A Delsarte–Yudin test of orthogonal simplices with 2, 2 and 3 vertices as a ground state of 1/(r² + 1) on S³

N = 7 classical particles lie on the unit sphere in ℝ⁴, and r is the chord between two. The energy E sums 1/(r² + 1) over all 21 pairs, and E₀ is its minimum. The candidate is the vertices of regular simplices of 2, 2 and 3 points, centred at 0 in mutually orthogonal subspaces.

Bounds are rounded outwards (lower ones down, upper ones up) after allowing for numerical error, which can move even a round value. Unlike other decimals, differences from a bound (also as percentages) use its printed value.

The simplices contain 2 pairs with inner product −1 and 3 pairs with inner product −1/2, and the other 16 pairs are orthogonal.

With t = x·y = 1 − r²/2, a pair has f(t) = 1/(3 − 2t). The zonal polynomials of S³ are P₁ = t, P₂ = (4t² − 1)/3, P₃ = 2t³ − t, P₄ = (16t⁴ − 12t² + 1)/5, … Decimals are calculated from unrounded values, and then rounded.
t | partners n (mean) | f | P₂ | P₃ | P₄
−1 | 4/7 | 1/5 | 1 | −1 | 1
−1/2 | 6/7 | 1/4 | 0 | 1/4 | −1/5
0 | 32/7 | 1/3 | −1/3 | 0 | 1/5
So E/N = ½ Σ n f = 389/420. The candidate's structure factors S_k = 1 + Σ n P_k are S₁ = 0, S₂ = 1/21, S₃ = 9/14, S₄ = 81/35, so it's a 1-design. Any configuration's S_k are sums of squares, and for h = Σ c_k P_k,
2E/N = 7c₀ − h(1) + Σ n (f − h) + Σ_(k≥1) c_k S_k.
A bound needs h ≤ f and c₁, c₂, … ≥ 0.

Interpolating f at its own −1, −1/2, −1/2, 0, 0 gives Newton coefficients 1/5, 1/10, 1/20, 1/30, 1/45, and h = 67/180 + (47/180) P₁ + (29/240) P₂ + (7/180) P₃ + (1/144) P₄. It proves E₀/N ≥ 0.90277, and misses the candidate by (c₂S₂ + c₃S₃ + c₄S₄)/2 ≈ 0.0234.

In an ideal 2-design, the 6 partners would have Σt = −1, Σt² = 3/4. Radau quadrature puts them at −1 and the root of 20t + 1, with weights 0.74, 5.26. The divided differences of f at −1, −1/20, −1/20 are
order 0: 1/5, 10/31, 10/31
order 1: 4/31, 200/961
order 2: 80/961
Newton's products expand as
t + 1 = 1 + P₁
(t + 1)(t + 1/20) = 3/10 + (21/20) P₁ + (3/4) P₂
So h = 1701/4805 + (208/961) P₁ + (60/961) P₂. The slack f − h = (80/961)(t + 1)(t + 1/20)²/(3/2 − t) is nonnegative on [−1, 1). Hence E₀/N ≥ (7c₀ − h(1))/2 = (7 × 1701/4805 − 3041/4805)/2, and
0.92258 ≤ E₀/N ≤ 0.92620.

These bounds differ by 0.00362, which is 1.6% of the 0.220 saved over random positions. Of the slack, 50.0% comes from t = −1/2, 8.8% from t = 0 and 41.2% from S₂. The best of 100 numerical descents has the candidate's energy, to 0.01% of the gap, so its optimality is left open here.

Lower degrees give 0.899 (degree 1, contacts at −0.167).